The dipole moment μ_y of BH₂CHCHCHCHCHCH₂ from density matrices under an energy cap

C₆H₉B is the planar all-trans zigzag BH₂–CH–CH–CH–CH–CH–CH₂, numbered 1 to 7 in that order. Its chain bonds lie in the yz plane at ±30° to +y, with the even atoms towards +z, and all its angles are 120°. It has B1–C2 = 1.54, C2–C3 = 1.37, C3–C4 = 1.45, C4–C5 = 1.37, C5–C6 = 1.45, C6–C7 = 1.35, B–H = 1.19 and C–H = 1.09 Å. Ĥ is the Coulomb Hamiltonian of 6 π electrons (44 more are frozen) in 7 orbitals: π₁² π₂² π₃² of Hartree–Fock (RHF) in cc-pVDZ, and the 4 virtual π combinations closest to the STO-3G space. Its rounded integrals define a finite-basis problem, not the continuum one. Energies are in mEh, with totals counted from E(RHF) = −257.085 Eh. The Fock levels are π₁ −472, π₂ −399 (24% each on C3 and C6), π₃ −297 (23% on C2), π₄ 126 (26% on B1), π₅ 243 (33% on B1), π₆ 349 (24% on C6) and π₇ 414 (23% on C3). Percentages are uncertified weights of orbitals on atoms and, below, of vectors in excitations i → a of the RHF determinant (only the largest are listed).

ψ is the lowest of 490 ¹A′ states (in Cs), and A is the dipole moment μ_y, Σqy over all charges q, about the centre of nuclear charge (in D). Operators are projected on these states. Enclose ⟨A⟩ in ψ by semidefinite programs over the 665 elements of the one- and two-electron density matrices, given the electron number N, the spin S and an upper bound U on the energy. Bounds are rounded outwards. Widths are taken from the printed bounds; other table entries, intermediate steps and diagnostics use unrounded values.

The one-electron matrix of A has the rounded eigenvalues −17.1, −11.7, −5.4, 0.1, 6.3, 11.8, 18.3, and the frozen electrons add 15.7. Filling the unrounded ones from either end with 3 pairs gives A₋ = −53 ≤ A ≤ A₊ = 89. Shell by shell, RHF gives 15.725 (frozen electrons) − 2×3.293 (π₁) − 2×1.941 (π₂) − 2×1.348 (π₃) ≈ 2.56. Every state has ⟨O†O⟩ ≥ 0 for O ~ aa (D), a†a† (Q) and a†a (G), and ⟨O†O + OO†⟩ ≥ 0 for aaa (T1). For O ~ a†a that keep its spin and spatial symmetry, the eigenstate ψ also obeys 21 Brillouin equations ⟨[Ĥ, O]⟩ = 0 (B) and, being the lowest, stability, ⟨[O†, [Ĥ, O]]⟩ ≥ 0 (St). So ⟨A⟩ lies between the extremes of A over all density matrices that pass these tests and have ⟨Ĥ⟩ ≤ U; no gap is needed. With U = −73.48, from full CI, verified dual solutions give these intervals, whose widths are in units of 0.647, the distance from RHF's 2.560 to the uncertified true 1.913:
conditions | largest block | seconds | energy ≥ | ⟨A⟩ | width
D and occupations ≤ 2 | 28 | 1.3 | −1171 | [−38, 53] | 140
DQ | 28 | 1.9 | −419 | [−10, 33] | 66
DQG | 49 | 4.0 | −77.9 | [0.1, 4.2] | 6.3
DQG + B | 49 | 4.0 | −77.9 | [1.2, 3.1] | 2.9
DQG + T1 | 112 | 12 | −74.33 | [1.1, 2.9] | 2.8
DQG + T1 + B | 112 | 11 | −74.33 | [1.70, 2.26] | 0.87

B removes 54% of the DQG width. It cannot raise the energy bound, since the relaxed set is closed under orbital rotations. T1 takes the distance from that bound to U from 4.42 to 0.85, for which a square-root law predicts a width of 4.1×√(0.85/4.42) ≈ 1.8; it is 1.8. Keeping occupations between 0 and 2, DQG + B gives [0.6, 5.7] without D, [1.0, 3.5] without Q and [−9, 30] without G.

On states of this N and S, with the squares O†O sorted by O's spin, the DQG certificates read, with rounded multipliers, A − 0.1 ⪰ 0.217(U − Ĥ) + squares, whose mean in ψ includes 42% from singlet G, 23% from singlet D and 18% from triplet G; and 4.2 − A ⪰ 0.250(U − Ĥ) + squares, whose mean in ψ includes 40% from singlet G, 22% from singlet D and 18% from triplet G. DQG's extreme one-electron density matrices (uncertified) differ most in:
element | of A | at the minimum | in ψ | at the maximum
π₃–π₄ | 6.4 | −0.156 | −0.037 | 0.117
π₂–π₅ | 1.6 | −0.030 | −0.014 | 0.024
π₃–π₆ | 0.2 | −0.015 | 0.011 | 0.010
π₂–π₄ | 0.4 | −0.041 | −0.004 | −0.022
The minimum has |⟨[Ĥ, O]⟩| = 100 for the rotation of π₃ into π₄, and a violated doublet T1 condition, led by a(π₁) a(π₅) a(π₄). The maximum has |⟨[Ĥ, O]⟩| = 99 for the rotation of π₃ into π₄, and a violated doublet T1 condition, led by a(π₁) a(π₅) a(π₄).

Looser caps give these intervals, beside the extremes over genuine states under the same cap:
cap U | all ¹A′ states (uncertified) | DQG | DQG + B | DQG + B + St
none | – | [−53, 89] | [−52, 89] | [−23, 48]
0 (RHF) | [−6, 11] | [−7, 13] | [−3, 9] | [−3, 9]
−68.9 (CISD) | [0.05, 3.9] | [−0.7, 5.2] | [0.9, 3.6] | [0.9, 3.6]
−73.48 (full CI) | [1.85, 1.98] | [0.1, 4.2] | [1.2, 3.1] | [1.2, 3.1]

Under the RHF and CISD caps, DQG + B gives a narrower interval than perfect knowledge of which density matrices belong to states would. With no cap, B and St leave 50% of DQG's interval, and B alone 99%. The RHF value, 2.5602, is first excluded by DQG + T1 + B, and that proves that correlation in this space lowers ⟨A⟩ by 0.30 to 0.87 D. ⟨A⟩ is positive, as DQG is the first to prove.